Bounds on the pair-binding energy of a six-site cluster with nine bonds in the attractive Hubbard model

The six sites have one orbital each, and the nine bonds are 1–2–3–4, 5–6, 1–3, 1–4, 2–4, 2–5 and 3–5. The Hamiltonian is H = −t Σ hᵢⱼ + U Σ nᵢ↑nᵢ↓, where hᵢⱼ = Σσ (c†ᵢσ cⱼσ + h.c.) hops along a bond. Here t = 1 and U = −2, so energies are in units of t.

E(N) is the lowest energy of this finite lattice model with N electrons and any spin. We bound Δ = E(6) + E(4) − 2E(5).

Bounds are rounded outwards (lower ones down, upper ones up). Differences and percentages come from the printed numbers.

The one-electron levels are −3.3539, −1, 0.4765, 1 (twice) and 1.8774, so five free electrons leave an open shell, with one in the orbital at 0.4765. Site by site, the frontier orbital is (0.36, −0.27, −0.27, 0.36, −0.33, 0.69) at 0.4765.

energy | N = 4 | N = 5 | N = 6 | second difference
free electrons | −8.7078 | −8.2313 | −7.7548 | 0.0000
least interaction energy | −4 | −4 | −6 | −2
best determinant found (upper bounds) | −10.177 | −10.511 | −11.446 | −0.601
numerical eigenvector (upper bounds) | −10.458 | −10.693 | −11.677 | −0.749

The numerical eigenvectors have spins 0, 1/2 and 0. To prove Δ < 0, a lower bound on E(5) must exceed the mean of its neighbours' upper bounds, −11.0675. For each N we minimize ⟨H⟩ over moments for which ⟨A†B⟩ is a positive semidefinite matrix and ⟨A†(Σnᵢ − N)⟩ = 0, averaging over the four permutations of the sites that preserve H, and verify the dual solution in interval arithmetic. For N = 5 every multiplet has a member with total Sᶻ = ½, so that is fixed too. At odd N, operators that lead to an impossible sector are set to annihilate the state. Rung 0 draws A and B from 1, cᵢσ, nᵢ, nᵢ↑nᵢ↓, cᵢ↑cᵢ↓ and the spins Sᵢ, and each later rung adds a family, all together with adjoints, spin-rotated images and i ↔ j.

rung | added | most moments | seconds | E(4) ≥ | E(5) ≥ | E(6) ≥ | Δ ≥ | Δ ≤
0 | – | 110 | 0.09 | −12.708 | −12.232 | −13.755 | −5.077 | 2.329
1 | nᵢ↓cᵢ↑ on the 6 sites | 154 | 0.1 | −10.549 | −10.848 | −11.927 | −1.090 | −0.439
2 | c†ⱼ↓cᵢ↑cᵢ↓ on the 9 bonds | 321 | 0.2 | −10.530 | −10.771 | −11.867 | −1.011 | −0.593
3 | nᵢcⱼ↑ on the 9 bonds | 516 | 0.5 | −10.471 | −10.712 | −11.697 | −0.782 | −0.711
4 | c†ᵢσ cⱼσ′ and cᵢσ cⱼσ′ on the 9 bonds | 669 | 0.8 | −10.470 | −10.706 | −11.693 | −0.777 | −0.723
5 | c†ₖ↓cᵢ↑cᵢ↓ on the 4 pairs i, k two bonds apart | 780 | 0.9 | −10.465 | −10.701 | −11.686 | −0.765 | −0.733
6 | nᵢcₖ↑ on the 4 pairs i, k two bonds apart | 859 | 1.1 | −10.463 | −10.699 | −11.684 | −0.761 | −0.737
7 | Sᶻᵢcⱼ↑ + S⁻ᵢcⱼ↓ on the 9 bonds | 1193 | 3.8 | −10.460 | −10.695 | −11.680 | −0.754 | −0.745

Rung 1 is the first to prove Δ < 0, so no chemical potential makes N = 5 the ground state. Moving one electron between two separate copies that hold 5 each lowers their total energy by 0.745 to 0.754. Rung 3 shows that the determinants' −0.601 is too high. The last brackets on the three energies are 0.002, 0.002 and 0.003 wide, which makes that on Δ 0.009 wide, or 1.2% of the trial states' |Δ|.

Rung 7 gives these bounds when it is told less about the sector. With only the mean number fixed, it admits an equal mixture of 4 and 6 electrons, so no list of operators could prove Δ < 0.

rung 7 with | E(4) ≥ | E(5) ≥ | E(6) ≥ | Δ ≥ | Δ ≤
no condition on Sᶻ | −10.460 | −10.941 | −11.680 | −0.754 | −0.253
only ⟨Σnᵢ⟩ = N | −10.460 | −11.085 | −11.680 | −0.754 | 0.035

These are some of the last rung's uncertified moments, with the symmetry-averaged trial states' in brackets.

moment | N = 4 | N = 5 | N = 6
⟨n₁⟩ | 0.556 (0.555) | 0.668 (0.667) | 0.791 (0.790)
⟨n₂⟩ | 0.497 (0.497) | 0.554 (0.553) | 0.565 (0.564)
⟨n₅⟩ | 1.074 (1.075) | 1.064 (1.064) | 1.393 (1.396)
⟨n₆⟩ | 0.820 (0.821) | 1.494 (1.497) | 1.893 (1.896)
Σ⟨nᵢ↑nᵢ↓⟩ | 1.031 (1.030) | 1.362 (1.359) | 2.148 (2.145)

Around other electron numbers, rung 7 gives:

N | E(N) ≥ | E(N) ≤ | Δ ≥ | trial Δ | Δ ≤
2 | −7.225 | −7.224 | – | – | –
3 | −8.431 | −8.430 | −0.825 | −0.822 | −0.820
4 | −10.460 | −10.458 | 1.790 | 1.793 | 1.797
5 | −10.695 | −10.693 | −0.754 | −0.749 | −0.745
6 | −11.680 | −11.677 | 1.251 | 1.262 | 1.268
7 | −11.408 | −11.399 | −1.073 | −1.067 | −1.049
8 | −12.191 | −12.188 | 1.161 | 1.171 | 1.177
9 | −11.807 | −11.806 | – | – | –